Bottom of the lowest band, from local energies, in a tetragonal lattice with space group P4

A particle in the infinite continuum has H = −∇² + V, where

V = −C₁ − C₂ + 0.3 C₃
C₁ = sin z
C₂ = cos x cos z + cos y cos z
C₃ = cos(2x + y) + cos(x − 2y)

The coordinates are the phases bᵢ·r of the cell's reciprocal basis, so ∇² = ∂x² + ∂y² + 1.5∂z², with energies in units of ħ²b₁²/2m. Reciprocal vectors G = (h, j, l) have integer entries, and |G|² = h² + j² + 1.5l². Bound the least energy E₀, which is measured from V's mean.

Bounds are rounded outwards (lower ones down, upper ones up). Percentages come from the printed numbers.

Term by term V ≥ −(1×1 + 1×2 + 0.3×2) = −3.6, and subdividing the cell proves V ≥ v = −2.84. To improve on E₀ ≥ −2.84, write H = (∇ + ∇S)†·(∇ + ∇S) + ε, with S real and periodic. Here ε = V + ∇²S − |∇S|² is the local energy of exp(−S). The first term is nonnegative and annihilates exp(−S), so min ε ≤ E₀ ≤ max ε (Barta).

Build S from C₁, C₂ and C₃. Each symmetrized wave C below has −∇²C = tC, so its coefficient in ∇Cᵢ·∇Cⱼ is that in CᵢCⱼ times (tᵢ + tⱼ − t)/2.

wave | t | size at most
C₁ | 1.5 | 1
C₂ | 2.5 | 2
C₃ | 5 | 2
C₄ = cos x cos y | 2 | 1
C₅ = cos x cos y cos z | 3.5 | 1
C₆ = cos 2x + cos 2y | 4 | 2
C₇ = cos 2x cos z + cos 2y cos z | 5.5 | 2
C₈ = cos 2z | 6 | 1
C₉ = cos(2x + y) sin z + cos(x − 2y) sin z | 6.5 | 2
C₁₀ = cos x sin 2z + cos y sin 2z | 7 | 2
C₁₁ = cos x cos y cos 2z | 8 | 1
C₁₂ = cos 2x cos 2y cos z | 9.5 | 1
C₁₃ = cos(3x − y) + cos(x + 3y) | 10 | 2
C₁₄ = cos 2x cos 2z + cos 2y cos 2z | 10 | 2
C₁₅ = cos(3x + y) cos z + cos(x − 3y) cos z | 11.5 | 2
C₁₆ = cos(4x + 2y) + cos(2x − 4y) | 20 | 2

C₁² = 1/2 − (1/2) C₈, so |∇C₁|² = 3/4 + (3/4) C₈
C₁C₂ = (1/2) C₁₀, so ∇C₁·∇C₂ = −(3/4) C₁₀
C₁C₃ = C₉, so ∇C₁·∇C₃ = 0
C₂² = 1/2 + C₄ + (1/4) C₆ + (1/2) C₈ + C₁₁ + (1/4) C₁₄, so |∇C₂|² = 5/4 + (3/2) C₄ + (1/8) C₆ − (1/4) C₈ − (3/2) C₁₁ − (5/8) C₁₄
C₂C₃ = C₅ + (1/2) C₇ + C₁₂ + (1/2) C₁₅, so ∇C₂·∇C₃ = 2 C₅ + (1/2) C₇ − C₁₂ − C₁₅
C₃² = 1 + C₁₃ + (1/2) C₁₆, so |∇C₃|² = 5 − (5/2) C₁₆

For S = s₁C₁ + s₂C₂ + s₃C₃, ε has mean −0.75 s₁² − 1.25 s₂² − 5 s₃², and its terms include C₁ times −1 − 1.5 s₁, C₂ times −1 − 2.5 s₂ and C₃ times 0.3 − 5 s₃.

The coefficients −2/3, −0.4 and 0.06 would make ∇²S cancel V. Tuned for a term-by-term estimate, S = −0.19 C₁ − 0.33 C₂ + 0.06 C₃ gives
ε = −0.1812 − 0.715 C₁ − 0.175 C₂ − 0.16335 C₄ + 0.0792 C₅ − 0.0136125 C₆ + 0.0198 C₇ + 0.00015 C₈ + 0.09405 C₁₀ + 0.16335 C₁₁ − 0.0396 C₁₂ + 0.0680625 C₁₄ − 0.0396 C₁₅ + 0.009 C₁₆.
The waves add up to at most 1.9989 in size, so E₀ ≥ −2.181.

Tuned for the true minimum, S = −0.38 C₁ − 0.28 C₂ + 0.06 C₃ gives
ε = −0.2243 − 0.43 C₁ − 0.3 C₂ − 0.1176 C₄ + 0.0672 C₅ − 0.0098 C₆ + 0.0168 C₇ − 0.0887 C₈ + 0.1596 C₁₀ + 0.1176 C₁₁ − 0.0336 C₁₂ + 0.049 C₁₄ − 0.0336 C₁₅ + 0.009 C₁₆.
At (0, 0, π/2), ε ≈ −0.900, and subdivision proves −0.902 ≤ ε ≤ 0.74 everywhere.

Since min ε is concave in S, it can be maximized numerically, and then proved by subdivision. The listed waves join S in order of their terms' sizes in the last ε above. The shortfall is measured from the upper end of −0.4769 ≤ E₀ ≤ −0.4768, which Ritz's method and a Schur complement give in 433 fully symmetric functions (the ground state is positive, so it has that symmetry).

waves in S | rounded coefficients of C₁, C₂, C₃ | E₀ ≥ | relative shortfall | time
C₁, C₂ and C₃ | −0.37, −0.27, 0.060 | −0.894 | 88% | 52 ms
+ C₄, C₁₀ | −0.46, −0.33, 0.055 | −0.720 | 51% | 0.1 s
+ C₈, C₁₁, C₁₄ | −0.49, −0.35, 0.053 | −0.646 | 35% | 0.2 s
+ C₅, C₆, C₇, C₉, C₁₂, C₁₃, C₁₅, C₁₆ | −0.49, −0.35, 0.057 | −0.576 | 21% | 4.0 s
+ 16 more from the previous row's ε | −0.53, −0.38, 0.056 | −0.529 | 11% | 0.9 s

Add one wave to C₁, C₂ and C₃ and optimize again, for six of the 13 others. C₄ with a rounded coefficient of −0.13 gives E₀ ≥ −0.760 (removing 32% of the shortfall), C₁₀ with 0.019 gives −0.786 (26%), C₁₁ with 0.013 gives −0.882 (2.9%) and C₁₄ with 0.0067 gives −0.870 (5.8%). C₅ and C₈ each remove little or nothing.

Second-order perturbation theory gives −1²×(1/2)/1.5 − 1²×(1/2)/2.5 − 0.3²×1/5 ≈ −0.5513, which is provably too low, by about 16% of |E₀|.